Local-energy lower bounds in the ³S sector of charges −1, −1, +3 with masses 1, 1, 8

Particles 1, 2 and 3 have charges −1, −1, +3 and masses 1, 1, 8, and move in continuous space. The first two are identical, with spin ½. With ħ = 1,
H = p₁²/2 + p₂²/2 + p₃²/16 − 3/r₁ − 3/r₂ + 1/r₁₂,
where r₁ and r₂ are measured from particle 3 and p₃ = −p₁ − p₂.
The ³S sector has L = 0, even parity and antisymmetry in the positions of 1 and 2. Its continuum starts at E∞ = −4, the 1s energy of the pair (1, 3), whose reduced mass is 8/9. Bound the bottom E₁ of its spectrum from below without knowing any higher level, with gaps relative to the binding energy B = E∞ − E₁.

Bounds and the final range are rounded outwards (lower ends down, upper ends up). Gaps come from the printed numbers.

Barta's inequality. Exchange symmetry forces a node on r₁ = r₂. Take φ = N exp(−S) with N = (r₂² − r₁²), which needn't be normalizable. Writing ψ = φf gives ⟨H⟩ = ∫ |φ|² Σᵢ|∇ᵢf|²/(2mᵢ) + ⟨Hφ/φ⟩, so E₁ is at least the infimum of the local energy Hφ/φ = V + Σᵢ(ΔᵢS − |∇ᵢS|² + 2∇ᵢS·∇ᵢN/N)/(2mᵢ), as the kinetic energy annihilates N. The poles of the potential V cancel if S's slope in each distance is exactly that pair's reduced mass times its attraction, divided by 1 plus the order of N's zero where that pair meets, here (8/9) × 3 and −0.5 × 1/2. That gives S₀ = (8/3)r₁ + (8/3)r₂ − 0.25r₁₂ and, with θᵢ the angle at particle i,
Hφ/φ = −8.0625 + (2/3) cos θ₁ + (2/3) cos θ₂ − (8/9) cos θ₃ + (6 + (2/3) cos θ₃)/(r₁ + r₂),
whose last term is positive and vanishes far out. The rest is least on a straight line, since a stationary triangle would need all three cosines' coefficients to share a strict sign. With particle 1, 2 or 3 in the middle it is −1289/144, −1289/144 or −841/144, so E₁ ≥ −1289/144. Dropping the repulsion and p₃² gives −5.625, which is better. From above, 142 Hylleraas terms give E₁ ≤ −4.54310, which sets the scale B ≈ 0.5431.

Cubic corrections. Take S = S₀ + P/(ℓ² + r₁² + r₂²) with ℓ = 7, where the cubic P leaves those slopes unchanged wherever two particles meet. Hφ/φ is concave in P, so the best P solves a convex problem. Its terms were dropped one at a time, always the one least missed on a sample of triangles. The table admits them in the reverse order, and gives the best bound so far:
term added | E₁ ≥ | gap/B
(r₁³ + r₂³) | −6.98 | 4.5
(r₁ + r₂)(r₁r₂ − r₁₂²) | −6.29 | 3.2
r₁₂³ | −5.86 | 2.4
r₁₂² | −5.282 | 1.4
(r₁² + r₂²) | −5.119 | 1.1
[r₁r₂(r₁ + r₂ − r₁₂) + r₁₂(r₁² + r₂²)/2] | −5.108 | 1.0
With all the terms, ℓ = 0.6 gives −5.75, ℓ = 1 gives −5.62 and ℓ = 3 gives −5.188.

Certificates. Clearing denominators turns Hφ/φ − E into a polynomial of degree 12, and its Bernstein coefficients are checked to be nonnegative on boxes of size and shape that cover all triangles, however large. With P's coefficients rounded, which can cost a little,
P = −1.8(r₁³ + r₂³) proves E₁ ≥ −6.98;
P = −2.75(r₁³ + r₂³) − 0.493r₁₂³ − 0.786(r₁ + r₂)(r₁r₂ − r₁₂²) proves E₁ ≥ −5.86;
P = −6.7(r₁² + r₂²) + 2.6r₁₂² − 2.1(r₁³ + r₂³) − 0.36r₁₂³ − 0.54(r₁ + r₂)(r₁r₂ − r₁₂²) proves E₁ ≥ −5.13. On a few triangles, the local energy of S₀ compares as follows with that for the last P, whose three parts use the unrounded slopes:
r₁, r₂, r₁₂ | Hφ/φ for S₀ | S's three slopes | V | terms linear in S | quadratic term | Hφ/φ
2, 4, 4 | −6.51 | 1.99, 0.802, 0.177 | −2.00 | 0.99 | −2.88 | −3.89
2, 4, 6 | −4.95 | 2.09, 0.854, 0.202 | −2.08 | 0.82 | −3.29 | −4.55
2, 10, 8 | −8.40 | 2.49, −0.0806, 0.248 | −1.675 | 1.354 | −2.900 | −3.221
2, 10, 12 | −5.40 | 2.73, −0.0449, 0.158 | −1.71667 | 1.34113 | −4.64681 | −5.02235
8, 10, 2 | −8.58 | 1.39, 0.729, −0.0389 | −0.18 | −0.03 | −1.53 | −1.74
12, 16, 20 | −6.91 | 1.62, 0.603, 0.366 | −0.388 | −0.067 | −2.346 | −2.801

What holds the cubic bound down at ℓ = 7. The dual optimum (uncertified) is a distribution over the triangles where Hφ/φ is least, here with r₁ ≤ r₂. Each row merges nearby triangles and shows the heaviest:
weight | r₁, r₂, r₁₂
37% | infinitely large, as ≈ 0 : 1.00 : 1.00 (flat)
35% | 5.7, 22.4, 28.1 (flat)
28% | 0.21, 2.21, 2.00 (flat)
< 1% | all others

Higher degrees. Take S = S₀ + P/(ℓ² + r₁² + r₂²)ⁿ, with P of degree 2n + 1 and ℓ from a coarse scan:
n | coefficients | ℓ | E₁ ≥ | gap/B | seconds
1 | 6 | 7 | −5.108 | 1.0 | 0.4
2 | 23 | 4 | −4.5878 | 0.082 | 3
3 | 55 | 3 | −4.55148 | 0.015 | 20
4 | 106 | 3 | −4.54447 | 0.0025 | 50
So −4.54447 ≤ E₁ ≤ −4.54310. The binding energy lies between 0.54310 and 0.54447.